Density-matrix bounds for hypofluorous acid (HOF) as the O–F bond stretches, (8e, 6o)

The model geometry is Cs, with these bond lengths in Å: O–F 1.40; O–H 0.97. Angle: H–O–F 99°. From there O–F is set to r = 1.2, 1.4, 1.7, 2, 2.4, 2.8 and 3.5 Å, the pieces moving rigidly. At each point H is the Coulomb Hamiltonian of 8 electrons in the 6 natural orbitals of a ¹A′ CASSCF/cc-pVDZ solution, with 5 inner orbitals (4 a′, 1 a″) kept full. This finite model is defined by its integrals in double precision, and its lower bounds say nothing about the continuum.

Orbitals at 1.4 Å (Cs labels; main atomic weights):
1 (a″): π*(O–F); O 2p 70%, F 2p 30%
2 (a′): on O; O 2s 78%, O 2p 10%
3 (a′): σ(O–H); O 2p 67%, H 1s 28%
4 (a′): σ(O–F); F 2p 56%, O 2p 42%
5 (a′): σ*(O–F); O 2p 51%, F 2p 39%
6 (a′): σ*(O–H); H 1s 60%, O 2p 22%, non-valence 10%

E(r) is H's lowest singlet eigenvalue, in millihartree (mEh) from −174.744 hartree. The correlation energy will mean its depth below the restricted Hartree–Fock solution of H that is reached from Φ, the closed-shell determinant of these orbitals with most weight in that state. How do the lower bounds hold up along this path, and do MP2 or coupled cluster fall below them?

Energy bounds are rounded outwards (lower ones down, upper ones up), and MP2, CCSD and CCSD(T) energies towards E. The bounds' gaps, and the percentages that follow, come from the printed numbers, and are rounded up where marked ≤.

⟨H⟩ is linear in the one- and two-electron density matrices (the moments), so its minimum under conditions that every state obeys is a lower bound, here certified in interval arithmetic. The minimizing moments are called the optimum. With annihilators a, occupations n = a†a and their total N, ⟨B†B⟩ ≥ 0 for any linear combination B of monomials aa (D), a†a† (Q) or a†a (G). For aaa (T1) or a†aa (T2), the three-electron terms cancel in ⟨B†B + BB†⟩ ≥ 0. The moments are spin-invariant, and obey the sum rules ⟨X(N − 8)⟩ = ⟨XS_z⟩ = 0 for X = 1 or a†a.

Full CI gives the trial state Ψ (¹A′), which is numerically exact, so the gaps below are the lower bounds' own slack.
r | natural occupations | weight of Φ | correlation energy | E ≤
1.2 Å | 2.00 2.00 1.98 1.97 0.03 0.02 | 0.97 | 64.3 | −30.901
1.4 Å | 2.00 2.00 1.98 1.92 0.08 0.02 | 0.95 | 85.7 | −86.327
1.7 Å | 2.00 2.00 1.98 1.77 0.24 0.02 | 0.87 | 130 | −79.804
2 Å | 2.00 2.00 1.98 1.54 0.46 0.02 | 0.76 | 187 | −60.764
2.4 Å | 2.00 2.00 1.98 1.27 0.73 0.02 | 0.63 | 262 | −47.965
2.8 Å | 2.00 2.00 1.98 1.12 0.88 0.02 | 0.55 | 318 | −44.342
3.5 Å | 2.00 2.00 1.98 1.02 0.98 0.02 | 0.50 | 369 | −43.054

Lower bounds, with each gap as a share of the correlation energy:
r | DQ | DQG | DQG+T1 | DQG+T1+T2
1.2 Å | −117.1 (134%) | −33.23 (3.6%) | −32.155 (2.0%) | −30.943 (0.065%)
1.4 Å | −187.0 (117%) | −89.41 (3.6%) | −87.949 (1.9%) | −86.388 (0.071%)
1.7 Å | −182.8 (79%) | −83.58 (2.9%) | −81.674 (1.4%) | −79.867 (0.048%)
2 Å | −167.7 (57%) | −64.49 (2.0%) | −62.474 (0.91%) | −60.806 (0.022%)
2.4 Å | −161.8 (43%) | −51.04 (1.2%) | −49.104 (0.43%) | −47.980 (0.0057%)
2.8 Å | −162.0 (37%) | −46.73 (0.75%) | −45.102 (0.24%) | −44.346 (0.0013%)
3.5 Å | −164.2 (33%) | −44.889 (0.50%) | −43.616 (0.15%) | −43.055 (≤ 0.00028%)
mean seconds | 0.09 | 0.2 | 0.3 | 1.3

Next is the DQG optimum, uncertified. An eigenvalue is the least value of a condition's mean square over B with coefficients of norm 1 (– if above −10⁻⁵). At 2.8 Å another singlet is so close that the optimum may resemble a mixture of states.
r | DQG gap | largest difference from Ψ's occupations | T1 eigenvalue | T2 eigenvalue | gap closed by T1
1.2 Å | 2.329 | 0.0018 | −0.0019 | −0.0034 | 46%
1.4 Å | 3.083 | 0.0035 | −0.0026 | −0.0049 | 47%
1.7 Å | 3.776 | 0.0026 | −0.0035 | −0.0065 | 50%
2 Å | 3.726 | 0.0063 | −0.0044 | −0.0079 | 54%
2.4 Å | 3.075 | 0.013 | −0.0050 | −0.0084 | 63%
2.8 Å | 2.388 | 0.018 | −0.0048 | −0.0078 | 68%
3.5 Å | 1.835 | 0.014 | −0.0039 | −0.0064 | 69%

At 1.4 Å, Ψ has the leading weights |222200⟩ 0.947, |222020⟩ 0.037, |220202⟩ 0.0094 (digits are occupations of that point's natural orbitals, in order). The DQG optimum violates T1, for example on orbitals 3 [σ(O–H)], 4 [σ(O–F)], 5 [σ*(O–F)] and 6 [σ*(O–H)]. Take B₁ = a₅↑a₃↓a₃↑ and B₂ = a₆↑a₄↓a₃↑ (braces are anticommutators).
rounded mean of | Ψ | DQG
{B₁†, B₁} = n₃↑n₃↓n₅↑ + (1−n₃↑)(1−n₃↓)(1−n₅↑) = 1 − n₃↑ − n₃↓ − n₅↑ + n₃↑n₃↓ + n₃↑n₅↑ + n₃↓n₅↑ | 0.0482 | 0.0462
{B₂†, B₂} = n₃↑n₄↓n₆↑ + (1−n₃↑)(1−n₄↓)(1−n₆↑) | 0.0007 | 0.0005
{B₁†, B₂} = [n₃↑ + (1−n₃↑)]a†₃↓a†₅↑a₆↑a₄↓ = a†₃↓a†₅↑a₆↑a₄↓ | −0.0034 | −0.0073
In the last column the cross term's size exceeds the Cauchy–Schwarz limit √(0.0462×0.0005) = 0.0048. For B = B₁ + 5B₂, ⟨B†B + BB†⟩ = 0.0462 + 25×0.0005 − 10×0.0073 = −0.0143, against 0.0317 in Ψ. Alone, this 2×2 block gives E ≥ −89.30, closing 3.6% of the gap.

That optimum also violates T2, for example on orbitals 3 [σ(O–H)], 4 [σ(O–F)], 5 [σ*(O–F)] and 6 [σ*(O–H)]. Take B₁ = a†₃↓a₄↑a₃↑ and B₂ = a†₅↓a₆↑a₃↑.
rounded mean of | Ψ | DQG
{B₁†, B₁} = n₃↑(1−n₃↓)n₄↑ + (1−n₃↑)n₃↓(1−n₄↑) = n₃↓ − n₃↑n₃↓ + n₃↑n₄↑ − n₃↓n₄↑ | 0.0009 | 0.0005
{B₂†, B₂} = n₃↑(1−n₅↓)n₆↑ + (1−n₃↑)n₅↓(1−n₆↑) | 0.0004 | −0.0002
{B₁†, B₂} = [n₃↑ + (1−n₃↑)]a†₄↑a†₅↓a₆↑a₃↓ = a†₄↑a†₅↓a₆↑a₃↓ | 0.0003 | 0.0011
The last column's −0.0002 for B₂ is already impossible, and the cross term makes it worse. For B = B₁ − B₂, ⟨B†B + BB†⟩ = 0.0005 − 0.0002 − 2×0.0011 = −0.0019, against 0.0007 in Ψ. Alone, this 2×2 block gives E ≥ −89.30, closing 3.6% of the gap.

At 1.7 Å, where the DQG gap is largest in mEh, Ψ has the leading weights |222200⟩ 0.871, |222020⟩ 0.113, |220202⟩ 0.0088. The DQG optimum violates T2, for example on orbitals 3 [σ(O–H)], 4 [σ(O–F)], 5 [σ*(O–F)] and 6 [σ*(O–H)]. Take B₁ = a†₅↓a₆↑a₄↑ and B₂ = a†₆↓a₆↑a₃↑.
rounded mean of | Ψ | DQG
{B₁†, B₁} = n₄↑(1−n₅↓)n₆↑ + (1−n₄↑)n₅↓(1−n₆↑) = n₅↓ − n₄↑n₅↓ + n₄↑n₆↑ − n₅↓n₆↑ | 0.1218 | 0.1191
{B₂†, B₂} = n₃↑n₆↑(1−n₆↓) + (1−n₃↑)(1−n₆↑)n₆↓ | 0.0007 | 0.0001
{B₁†, B₂} = −[n₆↑ + (1−n₆↑)]a†₄↑a†₆↓a₅↓a₃↑ = −a†₄↑a†₆↓a₅↓a₃↑ | −0.0064 | −0.0118
In the last column the cross term's size exceeds the Cauchy–Schwarz limit √(0.1191×0.0001) = 0.0035. For B = B₁ + 7B₂, ⟨B†B + BB†⟩ = 0.1191 + 49×0.0001 − 14×0.0118 = −0.0412, against 0.0665 in Ψ. Alone, this 2×2 block gives E ≥ −83.24, closing 9.0% of the gap.

That optimum also violates T1, for example on orbitals 3 [σ(O–H)], 4 [σ(O–F)], 5 [σ*(O–F)] and 6 [σ*(O–H)]. Take B₁ = a₅↑a₃↓a₃↑ and B₂ = a₆↑a₄↓a₃↑.
rounded mean of | Ψ | DQG
{B₁†, B₁} = n₃↑n₃↓n₅↑ + (1−n₃↑)(1−n₃↓)(1−n₅↑) = 1 − n₃↑ − n₃↓ − n₅↑ + n₃↑n₃↓ + n₃↑n₅↑ + n₃↓n₅↑ | 0.1236 | 0.1207
{B₂†, B₂} = n₃↑n₄↓n₆↑ + (1−n₃↑)(1−n₄↓)(1−n₆↑) | 0.0008 | 0.0004
{B₁†, B₂} = [n₃↑ + (1−n₃↑)]a†₃↓a†₅↑a₆↑a₄↓ = a†₃↓a†₅↑a₆↑a₄↓ | 0.0064 | 0.0118
In the last column the cross term's size exceeds the Cauchy–Schwarz limit √(0.1207×0.0004) = 0.0069. For B = B₁ − 7B₂, ⟨B†B + BB†⟩ = 0.1207 + 49×0.0004 − 14×0.0118 = −0.0249, against 0.0732 in Ψ. Alone, this 2×2 block gives E ≥ −83.46, closing 3.2% of the gap.

At 3.5 Å, Ψ has the leading weights |222200⟩ 0.503, |222020⟩ 0.484, |220202⟩ 0.0055. The DQG optimum violates T1, for example on orbitals 2 [O 2s], 3 [σ(O–H)] and 6 [σ*(O–H)]. Take B₁ = a₆↑a₃↓a₃↑ and B₂ = a₆↑a₃↑a₂↓.
rounded mean of | Ψ | DQG
{B₁†, B₁} = n₃↑n₃↓n₆↑ + (1−n₃↑)(1−n₃↓)(1−n₆↑) = 1 − n₃↑ − n₃↓ − n₆↑ + n₃↑n₃↓ + n₃↑n₆↑ + n₃↓n₆↑ | 0.0006 | 0.0006
{B₂†, B₂} = n₂↓n₃↑n₆↑ + (1−n₂↓)(1−n₃↑)(1−n₆↑) | 0.0007 | −0.0001
{B₁†, B₂} = −[n₃↑n₆↑ − (1−n₃↑)(1−n₆↑)]a†₃↓a₂↓ = (1 − n₃↑ − n₆↑)a†₃↓a₂↓ | 0.0002 | 0.0007
The last column's −0.0001 for B₂ is already impossible, and the cross term makes it worse. For B = B₁ − B₂, ⟨B†B + BB†⟩ = 0.0006 − 0.0001 − 2×0.0007 = −0.0009, against 0.0009 in Ψ. Alone, this 2×2 block, the better of two tried, gives E ≥ −44.743, closing 8.0% of the gap.

MP2, CCSD (iterated from the CISD amplitudes) and CCSD(T) are floating-point values for the same H, on the restricted Hartree–Fock solution that Φ relaxes to. A value below a lower bound is marked with the first rung that shows it. Unmarked values lie above E.
r | HOMO–LUMO gap (hartree) | MP2 | CCSD | CCSD(T)
1.2 Å | 1.11 | −14.0 | −30.704 | −30.824
1.4 Å | 0.83 | −61.0 | −85.84 | −86.151
1.7 Å | 0.64 | −34.3 | −78.72 | −79.57
2 Å | 0.47 | 7.6 | −59.40 | −60.97 < DQG+T1+T2
2.4 Å | 0.32 | 32.9 | −47.01 | −49.40 < DQG+T1
2.8 Å | 0.24 | 12.9 | −43.94 | −46.8 < DQG
3.5 Å | 0.16 | −87.6 < DQG | −43.144 < DQG+T1+T2 | −46.2 < DQG
CCSD(T) is below this H's exact energy at 2 Å, 2.4 Å, 2.8 Å and 3.5 Å, at 3.5 Å by at least −43.055 − (−46.2) = 3.145 mEh (0.85% of the correlation energy). MP2 is below this H's exact energy at 3.5 Å, by at least −43.055 − (−87.6) = 44.545 mEh (12% of the correlation energy). CCSD is below this H's exact energy at 3.5 Å, by at least −43.055 − (−43.144) = 0.089 mEh (0.024% of the correlation energy).

One point's lower bound and another's upper bound enclose E(3.5 Å) − E(1.4 Å), which the trial energies put at 43.273.
conditions | at least | at most | width over that
DQG | −44.889 − (−86.327) = 41.438 | −43.054 − (−89.41) = 46.356 | 11%
DQG+T1 | −43.616 − (−86.327) = 42.711 | −43.054 − (−87.949) = 44.895 | 5.0%
DQG+T1+T2 | −43.055 − (−86.327) = 43.272 | −43.054 − (−86.388) = 43.334 | 0.14%
DQG proves that 1.4 Å is the lowest of these points in this orbital space, whereas DQ cannot rule out 1.2 Å, 1.7 Å, 2 Å, 2.4 Å, 2.8 Å or 3.5 Å.